Two strictly correlated electrons in a nanocrystal of 7 cubes

In continuous space, the density ρ is constant on unit cubes, listed with their lowest corners: A (2,0,0) 0.1, B (1,0,1) 0.1, C (2,0,1) 0.5, D (1,1,1) 0.1, E (2,1,1) 0.3, F (0,2,1) 0.6, G (1,2,1) 0.3. Pairs at distance d repel with w = 1/d. V is the least mean repulsion of any plan, a joint distribution of the 2 positions with density ρ.

Bounds on V are rounded outwards (lower ones down, upper ones up). Gaps come from the printed numbers.

With ∫rρ = (3.3, 3.2, 2.9) and ∫r²ρ = 18.40, the mean d² of a pair is at most 2(18.40 − 29.54/2) = 7.26, which would need a fixed centre of mass. As w is falling and convex in d², V ≥ 0.371.

A plan on cell centres becomes a continuous one, with the same distances, when all particles slide together across their cells. This one gives V ≤ 0.438:
probability | cells | d² | repulsion, rounded
0.1 | AD | 3 | 0.577
0.1 | BG | 4 | 0.500
0.3 | CF | 8 | 0.354
0.2 | CG | 5 | 0.447
0.3 | EF | 5 | 0.447

For a lower bound, take any plan and round each coordinate up or down at random, independently and without bias, to a mesh of spacing h. That adds a variance of h²/6 on average, so if w″ ≤ κ the repulsion rises by at most κh²/6 for each pair and axis, or κh²/2 in all. Lowering 1/d to (3c² − d²)/(2c³) for d < c makes κ = 2/c³. Whatever the plan, each cell's weight goes equally to its corners, giving node occupations m. So for any potential u on the nodes, the rounded plan costs at least the mesh bound, Σmu + min(repulsion − Σu), minimized over all their configurations. For h = 1 and c = 2.7, with an optimal u rounded:
y = 0, z = 0, x = 2, 3: m = 0.0125, 0.0125; u = 0.033, 0
y = 1, z = 0, x = 2, 3: m = 0.0125, 0.0125; u = 0.108, 0.045
y = 0, z = 1, x = 1, 2, 3: m = 0.0125, 0.0875, 0.075; u = 0.068, 0.083, 0.045
y = 1, z = 1, x = 1, 2, 3: m = 0.025, 0.1375, 0.1125; u = 0.159, 0.184, 0.114
y = 2, z = 1, x = 0, 1, 2, 3: m = 0.075, 0.125, 0.0875, 0.0375; u = 0.076, 0.178, 0.21, 0.129
y = 3, z = 1, x = 0, 1, 2: m = 0.075, 0.1125, 0.0375; u = 0.038, 0.108, 0.123
y = 0, z = 2, x = 1, 2, 3: m = 0.0125, 0.075, 0.0625; u = 0.054, 0.069, 0.031
y = 1, z = 2, x = 1, 2, 3: m = 0.025, 0.125, 0.1; u = 0.145, 0.17, 0.101
y = 2, z = 2, x = 0, 1, 2, 3: m = 0.075, 0.125, 0.0875, 0.0375; u = 0.062, 0.164, 0.196, 0.115
y = 3, z = 2, x = 0, 1, 2: m = 0.075, 0.1125, 0.0375; u = 0.024, 0.094, 0.109
Rounded down, Σmu is 0.2325 and the minimum is 0.1241, with particles at (1, 2, 1) and (3, 1, 2).

Finer meshes, with upper bounds from sliding plans across cells of side h (the best of which stands for V in gap/V), give
h | nodes | c | mesh bound | κh²/2, rounded up | V ≥ | V ≤ | gap/V | time
1 | 30 | 2.7 | 0.356 | 0.051 | 0.305 | 0.438 | 33% | 0.02 s
1/2 | 129 | 2.5 | 0.380 | 0.016 | 0.364 | 0.409 | 11% | 0.2 s
1/3 | 340 | 2.4 | 0.3870 | 0.0081 | 0.3789 | 0.4019 | 5.8% | 0.2 s
1/4 | 705 | 2.3 | 0.3904 | 0.0052 | 0.3852 | 0.3995 | 3.6% | 0.9 s

Averages over the finest plan (uncertified):
one electron in | its partner's position | distance
A, around (2.5, 0.5, 0.5) | (1.4, 2.1, 1.8) | 2.4
B, around (1.5, 0.5, 1.5) | (1.9, 2.5, 1.5) | 2.3
C, around (2.5, 0.5, 1.5) | (1.0, 2.5, 1.4) | 2.6
D, around (1.5, 1.5, 1.5) | (2.0, 1.4, 1.2) | 2.2
E, around (2.5, 1.5, 1.5) | (0.4, 2.1, 1.5) | 2.5
F, around (0.5, 2.5, 1.5) | (2.5, 1.0, 1.5) | 2.6
G, around (1.5, 2.5, 1.5) | (2.2, 0.3, 1.4) | 2.5